Six spin-½ bosons on Haldane's sphere at 2l = 7 with gate-screened repulsion, total spin 0

N = 6 spin-½ bosons share the 8 orbitals of one Landau level on a sphere, a finite shell with l = 7/2. That is the value 2l = (3/2) N − 2 of Halperin's singlet ν = 2/3 state. With n_m the number of pairs of angular momentum 2l − m (spin triplets for even m, singlets otherwise), and Haldane's pseudopotentials V_m as coefficients,
H = 0.9025 n₀ + 0.4203 n₁ + 0.3062 n₂ + 0.2533 n₃ + 0.2235 n₄ + 0.2057 n₅ + 0.1955 n₆ + 0.1908 n₇.
These are the rounded values for 1/r − 1/√(r² + 100) (in units of e²/εℓ) in the n = 0 Landau level, with r the chord in magnetic lengths ℓ and radius √(7/2). There is no neutralizing background. Bound the lowest energy E with total spin S = 0.

Bounds are rounded outwards (lower ones down, upper ones up), and the certificate's constant down. Gaps come from the printed numbers.

The 8 numbers n_m ≥ 0 sum to 15, of which S(S + 1)/2 + 3N(N − 2)/8 = 9 are triplets. Spread evenly over the pair states they give 6.685, the mean energy of all 2,520 states with S = S_z = 0. The best S = 0 vector in 900 occupation states (20 ms) gives E ≤ 4.540. Gaps to the upper bound are given as shares of the 2.145 gained below that mean.

Minimizing ⟨H⟩ over mean n_m, under conditions that every state obeys, bounds E from below. The rank-k density multipole has the square G_k = 6 + 2 Σ R_k(m) n_m ≥ 0, where the 6j symbol in R_k(m) = 8(−1)^m{7/2 7/2 7−m; 7/2 7/2 k} makes it a polynomial in x = (7 − m)(8 − m)/31.5 − 1: R₁ = x, R₂ = (63 x² + 2 x − 21)/40. The spin density gives G′_k = 18 + 2 (Σ_triplet − 3 Σ_singlet) R_k n_m ≥ 0.
With G₁ alone, the minimum 4.220 has n₂ = 25/3, n₃ = 6 and n₄ = 2/3, where R₁ ≈ −0.048, −0.365, −0.619 and G₁ = 0.
With G₁ and G₂ alone, the minimum 4.433 has n₁ = 153/77, n₂ = 9, n₃ = 27/22 and n₇ = 39/14, where R₂ ≈ −0.333, −0.524, −0.333, 1.000 and G₁ = G₂ = 0.
With G₁, …, G₃ alone, the minimum 4.440 has n₁ ≈ 2.11, n₂ = 9, n₃ ≈ 0.570, n₅ = 75/56 and n₇ = 111/56, where R₃ ≈ −0.515, −0.013, 0.437, −0.048, −1.000 and G₁ = G₂ = G₃ = 0.
Each row gives the bound, and the multipole that its minimum violates most (relative to its constant term), both from unrounded n_m.
conditions | E ≥ | gap | worst multipole | time
G_k, k ≤ 1 | 4.220 | 15% | G₂ = −6.7 | <1 ms
G_k, k ≤ 2 | 4.433 | 5.0% | G₃ = −0.78 | <1 ms
G_k, k ≤ 3 | 4.440 | 4.7% | G′₂ = −1.7 | <1 ms
all G_k, G′_k | 4.440 | 4.7% | all ≥ 0 | 1 ms
Onsager's choice, subtracting the potential's own multipole expansion, gives 4.094 (gap 21%).

A rounded certificate for the full linear program subtracts
0.1315 G₁ + 0.0497 G₂ + 0.0087 G₃ + 0.0004 G′₂ − 0.0026 (triplets − 9)
from H, leaving the constant −1.17000 and pair energies ≥ 0.37393. So E ≥ 15·0.37393 − 1.17000 ≥ 4.438. The best trial state's excess of 0.102 over that sits, by unrounded values, in G₂ (49%), G₃ (29%), n₄ (11%) and G′₂ (9%), with the other 2% in smaller terms. The unrounded certificate, which isn't printed, proves the stronger 4.440.

In all, 4.440 ≤ E ≤ 4.540, with the lower bound from the unrounded certificate.

The mean n_m at each optimum, and the structure factor from all the unrounded n_m (uncertified):
m | x | spread evenly | linear program | best trial
0 | 0.78 | 3.75 | 0 | 0.004
1 | 0.33 | 2.79 | 2.14 | 4.29
2 | −0.05 | 2.75 | 8.84 | 4.33
3 | −0.37 | 1.93 | 0.80 | 1.00
4 | −0.62 | 1.75 | 0 | 3.50
5 | −0.81 | 1.07 | 1.07 | 0.55
6 | −0.94 | 0.75 | 0.16 | 1.16
7 | −1.00 | 0.21 | 1.98 | 0.16
G_k/6 for k = 1, …, 7, linear program: 0, 0, 0, 2.67, 1.38, 1.78, 0.24.
Best trial: 0.00, 0.17, 0.56, 0.83, 1.21, 1.50, 1.41.

The same conditions, spin by spin:
S | E ≥ | E ≤
0 | 4.440 | 4.540
1 | 4.438 | 4.826
2 | 4.437 | 4.998
3 | 4.624 | 5.211
The ground state must have S = 0, 1 or 2. A Zeeman term −B S_z forces S = 3 when B > 0.774, and can't when 0 ≤ B < 0.028.